Two bosons in a double well, in one dimension

Two bosons (ħ = m = 1) move in the continuum on the whole line, in the potential v(x) = −4 exp(−(x + 1.25)²/0.5625) − 4 exp(−(x − 1.25)²/0.5625). They have the Gaussian repulsion w(r) = 2 exp(−4r²). E is the lowest level, and E′ the second level.

Bounds, including those on v, orbital energies and Onsager's cost, are rounded outwards (lower ones down, upper ones up). Gaps come from the printed numbers.

Cutting the line at ±6 with Neumann conditions can only lower E, and v ≥ −0.001 outside. With one or two particles out there, their repulsion dropped and the rest bounded as below, the energy is at least −2.514 − 0.001 = −2.515 or −2 × 0.001 = −0.002. So a lower bound for |x| < 6 holds on the whole line, up to −2.515.

Inside the cuts, orbitals 1 to 3 have energies of at least −2.514, −2.395, −0.397. Dropping w gives E ≥ −2 × 2.514 = −5.028.

Onsager: w is positive definite, so the two particles with countercharges 0.5 and 0.5 at −1.25 and 1.25 have energy ≥ 0, self-terms included. In place of their repulsion, v gains 0.5w(|x + 1.25|) + 0.5w(|x − 1.25|), at a cost of ½(2 + 0.5² + 0.5²)w(0) + 0.25w(2.5) ≤ 2.501. The new levels inside the cuts give E ≥ −2 × 1.936 − 2.501 = −6.373, worse than dropping w.

A preliminary trial state gives E ≤ −4.92. Bazley's inequality w ≥ P[P(w + c)⁻¹P]⁻¹P − c holds for any projection P and shift c > 0. If P keeps the orbital products with energy under the cutoff −4.92 + c, all others stay at or above −4.92, and a finite matrix gives the bound. For the orbitals (1,1) alone, ⟨w⟩ ≈ 0.471 would become 1/0.4309 − 2 ≈ 0.321 at c = 2. The cutoff −2.92 keeps (1,1), (1,2) and (2,2), where 1/(w + 2) ≈ [[0.431, 0, −0.070], [0, 0.359, 0], [−0.070, 0, 0.426]]. From unrounded entries and orbital energies, H becomes [[−4.643, 0, 0.394], [0, −4.121, 0], [0.394, 0, −4.374]], which gives −4.925. The best trial state's main configurations in the first eight orbitals have these uncertified weights.
orbitals | energy | in that matrix's lowest state | in the best trial state
(1,1) | −2 × 2.514 = −5.028 | 0.6613 | 0.6462
(2,2) | −2 × 2.395 = −4.790 | 0.3387 | 0.3531
(1,3) | −2.514 − 0.397 = −2.911 | left out | 0.0002
all others | – | under 0.0005 | 0.0005

Rayleigh–Ritz with walls at ±6 gives upper bounds, and gaps are relative to w's effect, 0.106.
c | cutoff | Neumann states | lower | upper | gap | time
2 | −2.92 | 3 | −4.9244 | −4.9187 | 5.4% | 20 ms
5 | 0.08 | 25 | −4.9221 | −4.9209 | 1.1% | 30 ms
10 | 5.08 | 91 | −4.92172 | −4.92148 | 0.23% | 30 ms
30 | 25.08 | 332 | −4.9216534 | −4.9216494 | 0.0038% | 0.14 s
So −4.9216534 ≤ E ≤ −4.9216494. Removing one particle leaves one particle in [−2.51380, −2.51379], costing 2.4078494 to 2.4078634.

The same method encloses the other states.
state | bound without w (inside the cuts) | main orbitals and weight | lower | upper | minus E
second level | −4.909 | (1,2), 97% | −4.03533 | −4.03512 | [0.8863194, 0.8865334]
third level | −4.790 | (2,2), 63% | −4.00558 | −4.00538 | [0.9160694, 0.9162734]

Other repulsions give:
w | E | E′ − E
0.2 exp(−4r²) | [−4.98995, −4.98993] | [0.17757, 0.17760]
0.5 exp(−4r²) | [−4.95939, −4.95938] | [0.28759, 0.28763]
exp(−4r²) | [−4.93761, −4.93760] | [0.49073, 0.49082]
3 exp(−4r²) | [−4.91447, −4.91446] | [1.23360, 1.23389]